Six strictly correlated electrons in a Gaussian cloud with a power-law core

In continuous three-dimensional space, six electrons have a density ρ that is the sum of a part ∝ (1 + r²/4)⁻⁴, holding 3, and a part ∝ exp(−r²/25), holding 3. Pairs at distance d repel with w = 1/d. V is the least mean repulsion of any plan, a joint distribution of the 6 positions with density ρ.

Bounds on V are rounded outwards (lower ones down, upper ones up), and percentages come from the printed numbers unless stated otherwise. Each ⟨1/r⟩_k is rounded up.

A simple plan puts electron k in the k-th concentric shell of unit charge, in a random direction. By Newton's theorem it sees the inner ones as central charges, so V ≤ Σ(k − 1)⟨1/r⟩_k ≤ 1·0.703 + 2·0.453 + 3·0.279 + 4·0.184 + 5·0.124 ≤ 3.81.

Upper bounds. The mean number N(r) within r is 1, 2, … at r = 1.14, 1.78, 2.83, 4.55, 6.55. Cut ρ into 2400 thin shells of equal weight, deal them into 400 equally likely configurations, optimize each one's angles and rotate it at random. Placing electrons at N(r) = t, 1 + t, 2 + t, … for 0 < t < 1 gives V ≤ 3.1653, the zigzag t, 2 − t, 2 + t, 4 − t, 4 + t, … gives 3.1240, and annealing the deal gives 3.1186 (4 s).

Lower bounds. Suppose w ≥ g = u(r) + u(r′) + Σ_{l≤L} K_l(r, r′) P_l(cos θ) at all radii and mutual angles θ, where each kernel K_l is positive semidefinite. Summed over all pairs and self-pairs, its term is a sum of squared multipole moments, which average at least those of ρ (zero for l > 0). So V ≥ 5∫ρu + ½∬ρρK₀ − ½Σ∫ρK_l(r, r). A semidefinite program finds g in 18 radial splines, and interval arithmetic checks it everywhere, lowering it slightly where needed. Gaps to the best plan are relative to its repulsion:
L | unknowns | V ≥ | gap | time | g at r = r′ = 2.8
0 | 171 | 2.6588 | 15% | 3 s | 0.179
1 | 342 | 3.1059 | 0.41% | 7 s | 0.245 + 0.081 cos θ
2 | 513 | 3.1148 | 0.12% | 9 s | 0.254 + 0.094 cos θ + 0.014 P₂
3 | 684 | 3.1149 | 0.12% | 11 s | 0.254 + 0.094 cos θ + 0.014 P₂
4 | 855 | no gain | 0.12% | 15 s | 0.254 + 0.093 cos θ + 0.014 P₂
Terms of g under 0.0005 in size are left out.

So 3.1149 ≤ V ≤ 3.1186. What follows is uncertified. In the best plan, multipole fluctuations account for 16% of the unrounded gap (l = 1), 23% (l = 2) and 4% (l = 4). The rest is any other l, w − g on the plan's pairs, and discretization.

The bound's derivative approximates the Kantorovich potential v = δV/δρ; a trap −v would balance the repulsion. The last three columns are averages over the best plan, for an electron at r and for the count within r:
r | N(r) | ρ | v − v(9.5) | r² × outward force | distance to nearest neighbour | count's variance
0.57 | 0.20 | 0.23 | 1.40 | 0.07 | 2.2 | 0.16
0.89 | 0.60 | 0.15 | 1.32 | 0.24 | 2.1 | 0.24
1.2 | 1.10 | 0.093 | 1.22 | 0.47 | 2.2 | 0.18
1.5 | 1.59 | 0.055 | 1.12 | 0.74 | 2.2 | 0.37
1.9 | 2.15 | 0.027 | 0.988 | 1.12 | 2.3 | 0.32
2.5 | 2.75 | 0.010 | 0.814 | 1.67 | 2.7 | 0.21
3.2 | 3.24 | 0.0048 | 0.646 | 2.21 | 3.2 | 0.20
4.2 | 3.81 | 0.0025 | 0.462 | 2.78 | 4.0 | 0.25
5.2 | 4.35 | 0.0015 | 0.326 | 3.18 | 4.8 | 0.28
6.3 | 4.89 | 0.00090 | 0.212 | 3.60 | 5.5 | 0.10
7.6 | 5.39 | 0.00043 | 0.110 | 4.08 | 6.5 | 0.24
9.5 | 5.80 | 0.00012 | 0 | 4.45 | 8.3 | 0.16

How closely the rounded series for g follow w at r = r′ = 2.8:
θ | w | L = 1 | L = 2 | L = 4
15° | 1.368 | 0.323 | 0.357 | 0.356
30° | 0.690 | 0.315 | 0.344 | 0.343
45° | 0.467 | 0.302 | 0.324 | 0.323
60° | 0.357 | 0.286 | 0.299 | 0.299
75° | 0.293 | 0.266 | 0.273 | 0.272
90° | 0.253 | 0.245 | 0.247 | 0.247
105° | 0.225 | 0.224 | 0.224 | 0.224
120° | 0.206 | 0.205 | 0.205 | 0.206
150° | 0.185 | 0.175 | 0.181 | 0.182
180° | 0.179 | 0.164 | 0.174 | 0.175

Each program's dual is a relaxed pair distribution. In any plan 6 + 2⟨Σ_{i<j} P_l(cos θ)⟩ is a mean square, but these distributions need to keep it nonnegative only for l ≤ L:
l | L = 1 | L = 2 | L = 4 | plan
1 | 0.4 | 0.2 | 0.2 | 0.1
2 | −4 | 2.1 | 2.0 | 2.8
3 | 11 | 8 | 8 | 11
4 | 10 | 11 | 10 | 6
5 | 2.4 | 1.9 | 1.5 | 1.2
6 | 6 | 11 | 11 | 10

Some of the plan's configurations, as radii and angles from the outermost, with their repulsion before rounding:
10 at 0°, 4.4 at 135°, 2.9 at 94°, 2.8 at 91°, 1.8 at 31°, 0.44 at 179°: repulsion 3.11
8.8 at 0°, 5.0 at 124°, 3.8 at 113°, 2.1 at 74°, 1.6 at 39°, 0.67 at 172°: repulsion 3.12
7.9 at 0°, 5.8 at 115°, 3.2 at 106°, 2.6 at 95°, 1.3 at 12°, 0.82 at 155°: repulsion 3.14
7.3 at 0°, 6.2 at 112°, 3.7 at 116°, 2.2 at 88°, 1.2 at 26°, 0.96 at 148°: repulsion 3.13
6.7 at 0°, 6.4 at 108°, 3.4 at 114°, 2.5 at 103°, 1.1 at 20°, 1.0 at 132°: repulsion 3.16